Random springs in a harmonic diamond chain: the zero-point energy

Atoms of mass 1 on the infinite diamond chain (each hub A is linked to the next through two B sites, which share a rung) have one displacement x each. An A site (1/3 of all) has 4 side bonds, and a B site has 2 side bonds and 1 rung bond. A bond costs ½K(x_i − x_j)², with K = 2 (side) and 1 (rung), and each site has a tether 4x². Independently, with probability 1/2, each rung bond has its stiffness multiplied by 4.
Bound the quantum ground-state energy per atom, e, with ħ = 1.

Bounds and ranges, including those in percent, are rounded outwards (lower ends down, upper ends up). Gaps and other percentages come from the printed bounds.

Let ξ = 1 or 4 be the factor on a rung bond's stiffness, so that ξ_k = ⟨ξᵏ⟩ = 5/2, 17/2, 65/2, 257/2, 1025/2. With D the force-constant matrix in mass-weighted coordinates, e = ½ tr √D per atom. This is 1.8541912 to 1.8541913 if every ξ = 1, and 1.9759376 to 1.9759377 if every ξ = 4. It is jointly concave in the ξ's and, as a trace norm, jointly convex in their square roots. By Jensen's inequality, the uniform crystal with ξ = 5/2 gives e ≤ 1.917766, and that with ξ = 9/4 = ⟨√ξ⟩² gives e ≥ 1.907584. Raising one ξ lowers D^(−1/2), and with it the slope of e in any other, so e is also concave in the probability. Two pure domains thus give e ≥ 1/2 × 1.8541912 + 1/2 × 1.9759376 ≥ 1.915064.

At most μ₀ = 1 mode per atom can have ω > 0. The moments μ_k = tr Dᵏ per atom are sums over closed walks on the springs. Staying on one has the weight K(1/m_i + 1/m_j), and stepping to another at the same atom ±K/m (a tether is a spring with one end fixed). Using one rung bond j times brings a factor ξ_j:
μ₁ = 40/3 + (2/3)ξ₁ = 15
μ₂ = 192 + 16ξ₁ + (4/3)ξ₂ = 730/3
μ₃ = 8896/3 + 288ξ₁ + 48ξ₂ + (8/3)ξ₃ = 4180
μ₄ = 145664/3 + 4608ξ₁ + 1152ξ₂ + 128ξ₃ + (16/3)ξ₄ = 74712
μ₅ = 832000 + 69120ξ₁ + 23040ξ₂ + 3840ξ₃ + 320ξ₄ + (32/3)ξ₅ = 4116080/3

Now 2e sums ω over the modes, and μ_k sums ω²ᵏ. By Hölder's inequality, e ≤ ½√(μ₀μ₁) ≤ 1.9365 and e ≥ ½√(μ₁³/μ₂) ≥ 1.8621. Polynomials that are nonnegative for ω ≥ 0 and have no odd power beyond ω, summed over the modes, do better:
(ω − 4)⁴(ω² + 16ω + 80) = ω⁶ − 80ω⁴ + 3840ω² − 16384ω + 20480 ≥ 0, so 32768e ≤ 20480μ₀ + 3840μ₁ − 80μ₂ + μ₃, or e ≤ 1.9164.
ω(ω − 4)⁴(ω³ + 16ω² + 92.8ω + 204.8) = ω⁸ − 67.2ω⁶ + 1792ω⁴ − 28672ω² + 52428.8ω ≥ 0, so 104857.6e ≥ 28672μ₁ − 1792μ₂ + 67.2μ₃ − μ₄, or e ≥ 1.9093.

Such polynomials with n double roots need the moments up to μ_2n, and the best roots are Gauss nodes. The moments are exact, from an expansion in the fluctuations of ξ with the listed number of terms.
n | μ_2n/μ_(2n−1) | terms | e ≥ | e ≤ | gap/upper bound | seconds from n − 1 to n
2 | 17.9 | 17 | 1.91275 | 1.91544 | 0.14% | 0.003
3 | 18.7 | 23 | 1.914974 | 1.915074 | 0.0052% | 0.002
4 | 19.1 | 29 | 1.915060 | 1.915065 | 0.00026% | 0.003
The moments haven't caught up with the lower bound from uniform crystals, and 1.915064 ≤ e ≤ 1.915065.

The random mixture lies at most 0.000032% above two pure domains. At other probabilities, with n = 15:
probability | μ₁ | μ₂ | e ≥ | e ≤ | excess over domains
0.1 | 14.2 | 3242/15 | 1.866365 | 1.866366 | at most 8.6×10⁻⁶%
0.25 | 14.5 | 679/3 | 1.884627 | 1.884628 | at most 0.000011%
0.75 | 15.5 | 781/3 | 1.945501 | 1.945502 | at most 0.000052%
0.9 | 15.8 | 4058/15 | 1.963763 | 1.963764 | at most 0.000053%